The one-dimensional soft-Coulomb model of [He–H–H–H]²⁺

Three electrons on a continuous line repel by w(r) = 1/√(r² + 0.5625), in atomic units. Fixed nuclei of charges 2, 1, 1 and 1 at x = −3, −1, 1 and 3 attract each with v(x) = −2/√((x + 3)² + 0.5625) − 1/√((x + 1)² + 0.5625) − 1/√((x − 1)² + 0.5625) − 1/√((x − 3)² + 0.5625). E is the lowest doublet. Nuclear repulsion is not included.

Bounds, including those on v and orbital energies, are rounded outwards (lower ones down, upper ones up). Gaps come from the printed numbers.

Cutting the line at ±9 with Neumann conditions can only lower E, and v ≥ −0.639 outside. With one, two or three electrons out there, their repulsion dropped and the rest bounded as below, the energy is at least −5.149 − 0.639 = −5.788, −2.931 − 2 × 0.639 = −4.209 or −3 × 0.639 = −1.917. So a lower bound for |x| < 9 holds on the whole line, up to −5.788.

At the nuclei, v(−3) = −8/3 − 1/√4.5625 − 1/√16.5625 − 1/√36.5625 = −3.546, v(−1) = −2/√4.5625 − 4/3 − 1/√4.5625 − 1/√16.5625 = −2.984, v(1) = −2/√16.5625 − 1/√4.5625 − 4/3 − 1/√4.5625 = −2.761 and v(3) = −2/√36.5625 − 1/√16.5625 − 1/√4.5625 − 4/3 = −2.378. Inside the cuts, orbitals 1 to 5 have energies of at least −2.931, −2.496, −2.149, −1.745, −1.368. Dropping w gives E ≥ −2 × 2.931 − 2.496 = −8.358.

A preliminary trial state gives E ≤ −6.82. Bazley's inequality w ≥ P[P(w + c)⁻¹P]⁻¹P − c holds for any projection P and shift c > 0. If P keeps the orbital products with energy under the cutoff −6.82 + 3c, all others stay at or above −6.82, and a finite matrix gives the bound. Projected singly, the pairs in the orbitals (1,1,2), even or odd under exchange, would trade means for harmonic means:
pair | number | ⟨w⟩ | 1/⟨1/(w + 0.2)⟩ − 0.2
(1,1) even | 1 | 0.868 | 0.757
(1,2) odd | 1.5 | 0.514 − 0.115 ≈ 0.399 | 0.357
(1,2) even | 0.5 | 0.514 + 0.115 ≈ 0.629 | 0.483
First order is about −8.358 + 0.868 + 1.5 × 0.399 + 0.5 × 0.629 ≈ −6.577. The cutoff −6.22 keeps 31 doublets and gives −6.845. The best trial state's main configurations in the first eight orbitals have these uncertified weights.
orbitals | energy | in that matrix's lowest state | in the best trial state
(1,1,2) | −2 × 2.931 − 2.496 = −8.358 | 0.6327 | 0.6155
(1,1,3) | −2 × 2.931 − 2.149 = −8.011 | 0.3027 | 0.3050
(1,1,4) | −2 × 2.931 − 1.745 = −7.607 | 0.0287 | 0.0307
(2,2,3) | −2 × 2.496 − 2.149 = −7.141 | 0.0114 | 0.0139
(1,2,4) | −2.931 − 2.496 − 1.745 = −7.172 | 0.0077 | 0.0092
(2,3,3) | −2.496 − 2 × 2.149 = −6.794 | 0.0044 | 0.0060
(1,2,5) | −2.931 − 2.496 − 1.368 = −6.795 | 0.0034 | 0.0041
all others | – | 0.0090 | 0.0156

Rayleigh–Ritz with walls at ±9 gives upper bounds, and gaps are relative to w's effect, 1.53.
c | cutoff | Neumann states | lower | upper | gap | time
0.2 | −6.22 | 31 | −6.845 | −6.819 | 1.7% | 30 ms
0.5 | −5.32 | 78 | −6.8357 | −6.8258 | 0.65% | 30 ms
1 | −3.82 | 250 | −6.8311 | −6.8282 | 0.19% | 60 ms
2 | −0.82 | 985 | −6.82949 | −6.82892 | 0.037% | 0.41 s
So −6.82949 ≤ E ≤ −6.82892. Removing electrons in turn (the least spin is lowest, by Lieb–Mattis) leaves [He–H–H–H]³⁺ in [−5.14833, −5.14831], costing 1.68059 to 1.68118, then [He–H–H–H]⁴⁺ in [−2.93044, −2.93043], costing 2.21787 to 2.21790.

Moving the four nuclei gives:
spacings | nuclear repulsion | that plus E
1, 1, 1 | 4w(1) + 3w(2) + 2w(3) = 5.2513 | [−3.5341, −3.5328]
1.5, 1.5, 1.5 | 4w(1.5) + 3w(3) + 2w(4.5) = 3.7937 | [−3.8538, −3.8522]
2, 2, 2 | 4w(2) + 3w(4) + 2w(6) = 2.940572 | [−3.88892, −3.88834]
2.5, 2.5, 2.5 | 4w(2.5) + 3w(5) + 2w(7.5) = 2.3912 | [−3.8456, −3.8428]
3.5, 3.5, 3.5 | 4w(3.5) + 3w(7) + 2w(10.5) = 1.7336 | [−3.7341, −3.7310]
So along this path the total has a local minimum between (1.5, 1.5, 1.5) and (2.5, 2.5, 2.5).